The monomer–dimer gas on a two-dimensional net with coordination 4 and 6

The infinite net has sites A, B and C in each cell (r₁,r₂). The bonds are A–A(0,1), A–B, A–B(−1,0), A–C, A–C(0,−1), B–B(0,1), B–C, B–C(0,−1) and their translates, where a bare letter means cell 0. Dimers cover bonds, no two sharing a site, with activity z = 1/4. Bound the pressure p = lim (ln Z)/N per site.

Bounds are rounded outwards (lower ones down, upper ones up). Gaps and percentages come from the printed numbers.

By Heilmann–Lieb the matching polynomial's roots are real, with squares x ≤ 4(6 − 1) = 20. So p is the mean of g(x) = ½ ln(1 + (1/4)x), whose derivatives alternate in sign. By Godsil, ⟨xᵏ⟩ counts closed walks of length 2k on the tree of self-avoiding paths.

From A or B, the paths of 1, 2, … steps number 6, 26, 106, 416, 1610, and the closed walks of 2, 4, … steps 6, 6² + 4×5 + 2×3 = 62, 6³ + 2×6×26 + 4×5² + 2×3² + 106 = 752, then 9860 and 135360.
From C, the paths of 1, 2, … steps number 4, 20, 84, 344, 1344, and the closed walks of 2, 4, … steps 4, 4² + 4×5 = 36, 4³ + 2×4×20 + 4×5² + 84 = 408, then 5136 and 68616.
With four rings of 3 bonds per cell, the mean first departs from that on the tree of all non-reversing paths at k = 3: 1936/3 − 6×4/3 = 1912/3.

For k = 0, 1, …, the moments mₖ = ⟨xᵏ⟩ begin 1, 16/3, 160/3, 1912/3, 24856/3, 113112, 4782916/3, 22981584. The means of (20 − x)xᵏ begin 44/3, 160/3, 1288/3, 13384/3, 157784/3, 2003804/3.

A Gauss, Radau or Lobatto rule replaces the spectrum by a few weighted nodes with the same moments up to order K, fixing none, one or both ends of x's range as nodes. The others are the roots of a polynomial that is orthogonal under the weight which vanishes at those ends. The rule integrates a Hermite interpolant of g, whose remainder has one sign, so rules with a node at 0 give lower bounds and the others upper bounds.
K = 1: Lobatto gives (11/15) g(0) + (4/15) g(20), so p ≥ 0.238.
   Gauss gives g(16/3), so p ≤ 0.424.
K = 2: Radau gives (7/15) g(0) + (8/15) g(10), so p ≥ 0.334.
   Radau gives (121/135) g(40/11) + (14/135) g(20) ≈ 0.290 + 0.093, so p ≤ 0.383.
K = 3: Lobatto gives (971/2415) g(0) + 0.5544 g(161/20) + (52/1195) g(20) ≈ 0 + 0.3057 + 0.0390, so p ≥ 0.344.
   Gauss, from the roots of 28x² − 397x + 624, gives 0.66600 g(1.8004) + 0.3340 g(12.38) ≈ 0.1238 + 0.2354, so p ≤ 0.360.
K = 4: Radau, from the roots of 26x² − 478x + 1673, gives 0.3050 g(0) + 0.4650 g(4.703) + 0.2300 g(13.68) ≈ 0 + 0.1807 + 0.1709, so p ≥ 0.3516.
   Radau, from the roots of 971x² − 11963x + 15078, gives 0.605238 g(1.4253) + 0.376116 g(10.895) + 0.0186459 g(20) ≈ 0.09223 + 0.24725 + 0.01670, so p ≤ 0.3562.
K = 5: Lobatto, from the roots of 7539x² − 125107x + 376474, gives 0.2770 g(0) + 0.44464 g(3.9489) + 0.27043 g(12.646) + 0.007885 g(20) ≈ 0 + 0.15268 + 0.19280 + 0.00706, so p ≥ 0.3525.
   Gauss, from the roots of 4593x³ − 103333x² + 563410x − 421032, gives 0.4884 g(0.8854) + 0.34211 g(7.1670) + 0.169537 g(14.4455) ≈ 0.04883 + 0.17562 + 0.12957, so p ≤ 0.3541.
K = 6: Radau, from the roots of 105258x³ − 2802972x² + 20906882x − 37631969, gives 0.2268 g(0) + 0.380174 g(2.64442) + 0.26206 g(9.0561) + 0.130935 g(14.9291) ≈ 0 + 0.09647 + 0.15500 + 0.10176, so p ≥ 0.35323.
   Radau, from the roots of 3128984x³ − 64981911x² + 317124351x − 202761742, gives 0.45388 g(0.75067) + 0.339427 g(6.28746) + 0.203397 g(13.7296) + 0.003296 g(20) ≈ 0.039032 + 0.160317 + 0.151423 + 0.002953, so p ≤ 0.35373.

Gaps are relative to the last row's midpoint, p ≈ 0.353, and K = 9 is skipped.
K | p ≥ | p ≤ | gap/p
6 | 0.35323 | 0.35373 | 0.14%
7 | 0.35332 | 0.35350 | 0.051%
8 | 0.353405 | 0.353464 | 0.017%
10 | 0.3534260 | 0.3534331 | 0.0020%
11 | 0.3534273 | 0.3534299 | 0.00074%
These rules and 11 exact moments took 0.6 s. The Mayer series begins 2/3 − 5/6 + 239/144 − 3107/768 ≈ −2.553, with growing terms. Over a range of z, K = 8 gives:
z | p ≥ | p ≤
1/16 | 0.130997 | 0.130998
1/8 | 0.222436 | 0.222439
1/4 | 0.353405 | 0.353464
1/2 | 0.52512 | 0.52578
1 | 0.7336 | 0.7376
5/2 | 1.052 | 1.073

The covered share of the sites is ρ = ⟨zx/(1 + zx)⟩. Its derivatives in x alternate too, and the rules without the top node are Padé approximants. These are the first few.
ρ ≤ 16z/(3 + 16z) ≤ 0.5715
ρ ≥ 16z/(3 + 30z) ≥ 0.3809
ρ ≤ (448z + 1872z²)/(84 + 1191z + 1872z²) ≤ 0.4592
ρ ≥ (416z + 3488z²)/(78 + 1434z + 5019z²) ≥ 0.4292
ρ ≤ (73488z + 918448z² + 1263096z³)/(13779 + 309999z + 1690230z² + 1263096z³) ≤ 0.4409
K = 11 gives 0.437590 ≤ ρ ≤ 0.437617. The Bethe approximation, which ignores rings, gives p ≈ 0.35435, and that lies 0.26% of p above the upper bound.